The order of the low levels of BeLiH⁶⁺ (line with spacings R and 3R/2, R = 1 bohr)

Two electrons move in the continuum around fixed nuclei: H, Be and Li lie on a line in that order, with spacings R and 3R/2, where R = 1. In atomic units Ĥ = h₁ + h₂ + 1/r₁₂, with h = −∇²/2 − 1/r_H − 4/r_Be − 3/r_Li. Energies omit the nuclear repulsion, 4/1 + 12/1.5 + 3/2.5 = 13.2. The point group is C∞v, of whose rotations about the z axis only multiples of 45° are used to sort the states. Levels are numbered 1¹Σ⁺, 2¹Σ⁺, … in each sector. How much of their order can be proved?

Bounds are rounded outwards (lower ones down, upper ones up). Gaps come from the printed numbers.

The states of h below −1.61 are counted by the eigenvalues above 1 of its Birman–Schwinger kernel. Expanding that in 1950 Sturmians, with a bound on the rest, shows that eigenvalue number 28 is at most 0.977, so there are only 27: 9×σ + 5×π + 3×δ + φ. Gaussian orbitals |i⟩ approximate those, and 5×σ + 2×π more allow for correlation. Bounds on their residuals prove h ≥ Σ eᵢ|i⟩⟨i| − 1.61(1 − P), where P projects on all 36. These are the main ones used below, with their radius about the centre of charge, their mean inverse distance from each kind of centre (which shows where they sit) and their e:

orbital | √⟨r²⟩ | ⟨1/r_H⟩ | ⟨1/r_Be⟩ | ⟨1/r_Li⟩ | e
1σ | 0.611 | 1.00 | 3.99 | 0.68 | −11.011
2σ | 1.13 | 0.43 | 0.76 | 2.94 | −7.619
3σ | 1.35 | 1.52 | 1.19 | 0.69 | −4.812
1π | 1.18 | 0.70 | 1.11 | 0.69 | −4.583
4σ | 1.3 | 0.67 | 1.23 | 0.93 | −4.250

Without repulsion a configuration has its bare energy, the sum of its e. A state with an electron outside P is only known to lie above −11.011 − 1.61 = −12.621, a ceiling on every bound from these orbitals. Bazley's projection restores part of the repulsion: by Cauchy–Schwarz, 1/r₁₂ is at least the operator that is (Q r₁₂ Q)⁻¹ on a set Q of configurations and 0 elsewhere, so that replacement lowers every level. Here Q holds all 1296 products, and the true Ĥ in the same space gives upper bounds (18 s). Each gap is relative to the level's distance below the one-electron ion at −11.008.

level | leading configuration (uncertified) | its bare energy | lower | upper | gap
1¹Σ⁺ | (1σ)² 97% | −11.011 − 11.011 = −22.022 | −19.902 | −19.680 | 2.6%
1³Σ⁺ | 1σ 2σ over 99% | −11.011 − 7.619 = −18.630 | −17.931 | −17.922 | 0.13%
2¹Σ⁺ | 1σ 2σ 98% | −11.011 − 7.619 = −18.630 | −17.883 | −17.860 | 0.34%
2³Σ⁺ | 1σ 3σ 98% | −11.011 − 4.812 = −15.823 | −14.865 | −14.834 | 0.81%
3¹Σ⁺ | 1σ 3σ 96% | −11.011 − 4.812 = −15.823 | −14.744 | −14.669 | 2.0%
1³Π | 1σ 1π 96% | −11.011 − 4.583 = −15.594 | −14.687 | −14.659 | 0.77%
1¹Π | 1σ 1π 93% | −11.011 − 4.583 = −15.594 | −14.611 | −14.557 | 1.5%
3³Σ⁺ | 1σ 4σ 98% | −11.011 − 4.250 = −15.261 | −14.433 | −14.408 | 0.74%
4¹Σ⁺ | 1σ 4σ 92% | −11.011 − 4.250 = −15.261 | −14.291 | −14.204 | 2.7%

The same calculation puts every other level at −13.708 or above, so exactly 4·1 + 1·2 + 3·3 + 1·6 = 21 states lie lower, counting each level's spin and spatial degeneracy. The proved order is 1¹Σ⁺ < 1³Σ⁺ < 2¹Σ⁺ < 2³Σ⁺ < {3¹Σ⁺, 1³Π} < 1¹Π < 3³Σ⁺ < 4¹Σ⁺, with overlapping enclosures in braces.

Separate Temple–Lehmann bounds with correlated Gaussians narrow 1¹Σ⁺ to [−19.6939157, −19.6938732], 1³Σ⁺ to [−17.9229706, −17.9229336] and 1³Π to [−14.66476, −14.66353]. That sharpens the order to 1¹Σ⁺ < 1³Σ⁺ < 2¹Σ⁺ < 2³Σ⁺ < 3¹Σ⁺ < 1³Π < 1¹Π < 3³Σ⁺ < 4¹Σ⁺.

Where one configuration makes up at least half of both a triplet and a singlet of the same symmetry, the best of these enclosures test Hund's rule. The means are those of the pure configuration in each spin:

configuration | levels | ⟨r₁₂⟩ | ⟨1/r₁₂⟩ | singlet − triplet | lower level
1σ 2σ | 1³Σ⁺, 2¹Σ⁺ | 1.52, 1.50 | 0.713, 0.769 | [0.0399336, 0.0629706] | triplet
1σ 3σ | 2³Σ⁺, 3¹Σ⁺ | 1.17, 1.08 | 1.02, 1.23 | [0.090, 0.196] | triplet
1σ 1π | 1³Π, 1¹Π | 1.21, 1.13 | 0.985, 1.15 | [0.05253, 0.10776] | triplet
1σ 4σ | 3³Σ⁺, 4¹Σ⁺ | 1.35, 1.31 | 0.875, 1.12 | [0.117, 0.229] | triplet